Bound states of a network with five attractive vertices and four leads

The wires are AB, AC, AH, BD, CE, CF, DG, EG, FH of length 1. Half-infinite leads start at A, B, C and G. A continuous ψ has the energy ∫ψ′² + Σαψ(vertex)², with α = −1 at A, D, E, F and H; α = 0 at B, C and G. Count the levels λ = −κ² below the continuum, and bound them.

Bounds on λ and κ are rounded outwards (lower ones down, upper ones up), and for the supersolution κ coth κℓ is rounded down and κ/sinh κℓ up. Percentages and factors come from the printed bounds, and are rounded up.

For given vertex values, named after the vertices, the least energy is approached with ψ linear on the wires and nearly constant on the leads:

2A² + 2B² + 3C² + D² + E² + F² + 2G² + H² − 2AB − 2AC − 2AH − 2BD − 2CE − 2CF − 2DG − 2EG − 2FH
= 2(B − A/2 − D/2)² + (1/2)(D − A − 2G)² + (E − C − G)² + (F − C − H)² − (G + A + C)² + 2(A − H/2)² + 2(C − H/2)² − H².

With two negative squares, there are exactly two negative levels.

Cutting every wire at its midpoint lowers all levels, and forcing ψ = 0 at a vertex's neighbours raises the lowest. Either way, each attractive vertex is left at the centre of a star, whose κ solves one equation.

vertex | cut star | pinned star
A | κ[1 + 3 tanh(κ/2)] = 1, κ ≤ 0.553 | unbound: Σ1/ℓ = 3 ≥ 1
D, E, F, H | κ[2 tanh(κ/2)] = 1, κ ≤ 1.044 | unbound: Σ1/ℓ = 2 ≥ 1

So λ₁ ≥ −1.09. No pinned star binds, though the network does.

For given vertex values, the least energy plus κ²∫ψ² is a quadratic form. Its matrix Q has the diagonal α + κ×(leads) + Σκ coth κℓ and the off-diagonals −κ/sinh κℓ. At κ = 0.73, (κ coth κℓ, κ/sinh κℓ) is (1.171, 0.917) for ℓ = 1. Rounded down and applied to (24, 13, 21, 18, 24, 49, 13, 50), Q gives

A: 3.243×24 − 0.917×(13 + 21 + 50) = 0.804
B: 3.072×13 − 0.917×(24 + 18) = 1.422
C: 4.243×21 − 0.917×(24 + 24 + 49) = 0.154
D: 1.342×18 − 0.917×(13 + 13) = 0.314
E: 1.342×24 − 0.917×(21 + 13) = 1.03
F: 1.342×49 − 0.917×(21 + 50) = 0.651
G: 3.072×13 − 0.917×(18 + 24) = 1.422
H: 1.342×50 − 0.917×(24 + 49) = 0.159

Such a positive vector with no negative row (a supersolution) makes Q positive semidefinite, so λ₁ ≥ −0.5329. In general Q has one negative pivot for each level below −κ². Take the pivots from A to H.

At κ = 0.718 they are 3.22, 2.79, 3.93, 1.03, 1.12, 1.08, 1.41, 0.0038, and at 0.717 the negative one is H's −0.00049, so −0.5156 ≤ λ₁ ≤ −0.5140.
At κ = 0.295 they are 2.38, 1.94, 2.89, 0.543, 0.712, 0.544, −2.00, 0.0039, and at 0.294 the negative ones are G's −2.0 and H's −0.0019, so −0.08703 ≤ λ₂ ≤ −0.08643.

Against those upper bounds, κ² of the deepest cut stars overstates the binding energies by at most a factor of 2.2 and a factor of 13, and the supersolution, with κ set just above the numerical ground state's, overstates the first by at most 3.7%.

With R the inverse of the zero-energy form's matrix, changing one α by −1/Rᵥᵥ makes that form singular, and a level passes through zero.

vertex | α | Rᵥᵥ | the count becomes
A | −1 | 1/4 | 3 for α < −5
B | 0 | 1/4 | 3 for α < −4
C | 0 | 1/4 | 3 for α < −4
D | −1 | −7/4 | 1 for α ≥ −3/7 ≈ −0.429
E | −1 | 1/4 | 3 for α < −5
F | −1 | −3/4 | 1 for α ≥ 1/3
G | 0 | −1 | 1 for α ≥ 1
H | −1 | −1 | 1 for α ≥ 0